4 spin-polarized fermions with Coulomb and linear forces in 2D

In the 2D continuum (ħ = 1), 4 spin-polarized fermions have H = Σ pᵢ²/2 + Σ (−1/rᵢⱼ + 2rᵢⱼ), with 6 pairs. Bound the lowest energy E at zero total momentum.

Final and intermediate bounds are rounded outwards (lower ones down, upper ones up), with their coefficients rounded in the safe direction. Gaps come from the printed numbers.

1. Hall and Post's identity. At zero total momentum Σ pᵢ² = Σ (pᵢ − pⱼ)²/4, so H is 1/2 of a sum over pairs of h = −∇² − 2/r + 4r. All 6 pairs are odd in r.

2. A Coulomb envelope. Positive powers of r are convex in 1/r, so they lie above their tangents, and −∇² − g/r ≥ −g²/(2ℓ + 1)² at angular momentum ℓ.
Touching at r = 0.9, h ≥ −∇² + 7.2 − 5.24/r ≥ 7.2 − 5.24²/9 ≥ 4.149 for odd pairs.
So E ≥ 3·4.149 ≥ 12.44.

3. Local energies. If φu > 0 and Q = r(h − ε)(φu)/φ ≥ 0, then h ≥ ε at that angular momentum, by Barta's inequality. The polynomial u is the series solution of Q = 0, cut off and rounded down.
Odd pairs are lowest at ℓ = 1.
ε = 4.4, φ = r·exp(−2.2r): Q = −ru″ − (3 − 4.4r)u′ + (4.6 − 9.24r + 4r²)u.
Then u = 1 + 1.5r gives Q ≥ 0.1 + 4.26r − 9.86r² + 6r³ ≥ 0, as 9.86² ≤ 4·4.26·6.
ε = 4.81, φ = r·exp(−2.9r): Q = −ru″ − (3 − 5.8r)u′ + (6.7 − 13.22r + 4r²)u.
Then u = 1 + 2.23r + 1.83r² gives Q ≥ 0.01 + 0.015r + 8.008r² − 15.28r³ + 7.32r⁴ ≥ 0, as 15.28² ≤ 4·8.008·7.32.
ε = 4.92, φ = r·exp(−3.3r): Q = −ru″ − (3 − 6.6r)u′ + (7.9 − 15.81r + 4r²)u.
Then u = 1 + 2.633r + 2.796r² + 1.424r³ gives Q ≥ 0.001 + 0.0005r + 0.00787r² + 5.7720r³ − 11.330r⁴ + 5.696r⁵ ≥ 0, as 11.330² ≤ 4·5.7720·5.696.
ε = 4.99, φ = r·exp(−3.8r): Q = −ru″ − (3 − 7.6r)u′ + (9.4 − 19.43r + 4r²)u.
Then u = 1 + 3.13r + 4.22r² + 3.13r³ + 1.30r⁴ gives Q ≥ 0.01 + 0.02r + 0.0461r² + 0.1114r³ + 7.804r⁴ − 12.74r⁵ + 5.2r⁶ ≥ 0, as 12.74² ≤ 4·7.804·5.2.
The first polynomial gives E ≥ 3·4.4 = 13.2, and the last E ≥ 3·4.99 = 14.97.

4. A trial state. Fill the unit oscillator's orbitals, labelled by right and left circular quanta: (0,0) (1,0) (0,1) (1,1) for all spins parallel. The pair distribution follows from the form factors ⟨a|e^(ik·r)|b⟩, quoted without e^(−x/2), where x = k²/2. Each mode contributes the Laguerre polynomial Lₙ(y) on the diagonal, and the squared modulus (m!/n!)y^(n−m)[Lₘ^(n−m)(y)]² between m < n quanta, with y = x/2. The squared form factors between different orbitals are x/2 for (0,0)(1,0), (0,0)(0,1); x²/4 for (0,0)(1,1), (1,0)(0,1); x/2 − x²/2 + x³/8 for (1,0)(1,1), (0,1)(1,1).
The diagonal form factors sum to 4 − 2x + x²/4, whose square is 16 − 16x + 6x² − x³ + x⁴/16.
Exchange removes the sum of all squared moduli, 4 + x² + x⁴/16.
Halving the rest, Σ⟨e^(ik·rᵢⱼ)⟩ = (6 − 8x + 5x²/2 − x³/2)e^(−x). By Fourier transformation, xʲe^(−x) adds to ⟨rˢ⟩ the Gaussian's value times (−s/2)(1 − s/2)…(j − 1 − s/2).
In Σ⟨1/rᵢⱼ⟩ the powers of x count as 1, 1/2, 3/4, 15/8 times √(π/2), which gives (6 − 4 + 15/8 − 15/16)·√(π/2) ≥ 3.6816.
In Σ⟨rᵢⱼ⟩ the powers of x count as 1, −1/2, −1/4, −3/8 times √(π/2), which gives (6 + 4 − 5/8 + 3/16)·√(π/2) ≤ 11.985.
No particle can lose a quantum, so the centre of mass is in its ground state, and the relative motion has the oscillator energy 4 + 3 = 7, half of it kinetic.

5. The upper bound. Stretching that state by t gives ⟨H⟩ ≤ 7/(2t²) − 3.6816/t + 23.97t. At t = 0.59, E ≤ 17.96.

Result: 14.97 ≤ E ≤ 17.96. Relative to the trial state's kinetic energy, (7/2)/0.59² ≈ 10.1, the gaps are 54.7% (Coulomb envelope), 47.1% (first polynomial) and 29.6% (last polynomial). The pair's numerical solution, which guided each ε, would give 15.22 (uncertified).

Second case. 4 spin-polarized fermions have H = Σ pᵢ²/2 + Σ (−1/rᵢⱼ + 5rᵢⱼ), with 6 pairs.

1. Hall and Post's identity. At zero total momentum Σ pᵢ² = Σ (pᵢ − pⱼ)²/4, so H is 1/2 of a sum over pairs of h = −∇² − 2/r + 10r. All 6 pairs are odd in r.

2. A Coulomb envelope.
Touching at r = 0.7, h ≥ −∇² + 14 − 6.9/r ≥ 14 − 6.9²/9 = 8.71 for odd pairs.
So E ≥ 3·8.71 = 26.13.

3. Local energies.
Odd pairs are lowest at ℓ = 1.
ε = 9.5, φ = r·exp(−3r): Q = −ru″ − (3 − 6r)u′ + (7 − 18.5r + 10r²)u.
Then u = 1 + 2.33r gives Q ≥ 0.01 + 11.79r − 33.11r² + 23.3r³ ≥ 0, as 33.11² ≤ 4·11.79·23.3.
ε = 9.9, φ = r·exp(−3.7r): Q = −ru″ − (3 − 7.4r)u′ + (9.1 − 23.59r + 10r²)u.
Then u = 1 + 3.03r + 3.30r² gives Q ≥ 0.01 + 0.005r + 17.39r² − 47.55r³ + 33r⁴ ≥ 0, as 47.55² ≤ 4·17.39·33.
ε = 10.18, φ = r·exp(−4.4r): Q = −ru″ − (3 − 8.8r)u′ + (11.2 − 29.54r + 10r²)u.
Then u = 1 + 3.73r + 5.63r² + 4.13r³ gives Q ≥ 0.01 + 0.02r + 0.0098r² + 26.27r³ − 65.71r⁴ + 41.3r⁵ ≥ 0, as 65.71² ≤ 4·26.27·41.3.
ε = 10.30, φ = r·exp(−5r): Q = −ru″ − (3 − 10r)u′ + (13 − 35.3r + 10r²)u.
Then u = 1 + 4.33r + 8.03r² + 8.14r³ + 4.57r⁴ gives Q ≥ 0.01 + 0.05r + 0.041r² + 0.181r³ + 35.16r⁴ − 79.93r⁵ + 45.7r⁶ ≥ 0, as 79.93² ≤ 4·35.16·45.7.
The first polynomial gives E ≥ 3·9.5 = 28.5, and the last E ≥ 3·10.30 = 30.9.

4. A trial state. As in the last case.

5. The upper bound. Stretching that state by t gives ⟨H⟩ ≤ 7/(2t²) − 3.6816/t + 59.925t. At t = 0.45, E ≤ 36.07.

Result: 30.9 ≤ E ≤ 36.07. Relative to the trial state's kinetic energy, (7/2)/0.45² ≈ 17.3, the gaps are 57.5% (Coulomb envelope), 43.8% (first polynomial) and 29.9% (last polynomial). The pair's numerical solution would give 31.39 (uncertified).

Third case. 4 spin-polarized fermions have H = Σ pᵢ²/2 + Σ (−1/rᵢⱼ + 12rᵢⱼ), with 6 pairs.

1. Hall and Post's identity. At zero total momentum Σ pᵢ² = Σ (pᵢ − pⱼ)²/4, so H is 1/2 of a sum over pairs of h = −∇² − 2/r + 24r. All 6 pairs are odd in r.

2. A Coulomb envelope.
Touching at r = 0.52, h ≥ −∇² + 24.96 − 8.4896/r ≥ 24.96 − 8.4896²/9 ≥ 16.951 for odd pairs.
So E ≥ 3·16.951 ≥ 50.85.

3. Local energies.
Odd pairs are lowest at ℓ = 1.
ε = 18.3, φ = r·exp(−4r): Q = −ru″ − (3 − 8r)u′ + (10 − 34.3r + 24r²)u.
Then u = 1 + 3.33r gives Q ≥ 0.01 + 25.64r − 90.22r² + 79.92r³ ≥ 0, as 90.22² ≤ 4·25.64·79.92.
ε = 19.1, φ = r·exp(−5r): Q = −ru″ − (3 − 10r)u′ + (13 − 44.1r + 24r²)u.
Then u = 1 + 4.33r + 6.93r² gives Q ≥ 0.01 + 0.05r + 61.73r² − 201.7r³ + 166.3r⁴ ≥ 0, as 201.7² ≤ 4·61.73·166.3.
ε = 19.5, φ = r·exp(−5.8r): Q = −ru″ − (3 − 11.6r)u′ + (15.4 − 53.14r + 24r²)u.
Then u = 1 + 5.13r + 10.6r² + 10.7r³ gives Q ≥ 0.01 + 0.57r + 0.0518r² + 96.97r³ − 314.2r⁴ + 256.8r⁵ ≥ 0, as 314.2² ≤ 4·96.97·256.8.
ε = 19.8, φ = r·exp(−6.6r): Q = −ru″ − (3 − 13.2r)u′ + (17.8 − 63.36r + 24r²)u.
Then u = 1 + 5.933r + 15.07r² + 20.94r³ + 16.22r⁴ gives Q ≥ 0.001 + 0.003r + 0.07912r² + 0.2328r³ + 180.05r⁴ − 525.14r⁵ + 389.28r⁶ ≥ 0, as 525.14² ≤ 4·180.05·389.28.
The first polynomial gives E ≥ 3·18.3 = 54.9, and the last E ≥ 3·19.8 = 59.4.

4. A trial state. As in the last case.

5. The upper bound. Stretching that state by t gives ⟨H⟩ ≤ 7/(2t²) − 3.6816/t + 143.82t. At t = 0.34, E ≤ 68.35.

Result: 59.4 ≤ E ≤ 68.35. Relative to the trial state's kinetic energy, (7/2)/0.34² ≈ 30.3, the gaps are 57.8% (Coulomb envelope), 44.4% (first polynomial) and 29.5% (last polynomial). The pair's numerical solution would give 60.35 (uncertified).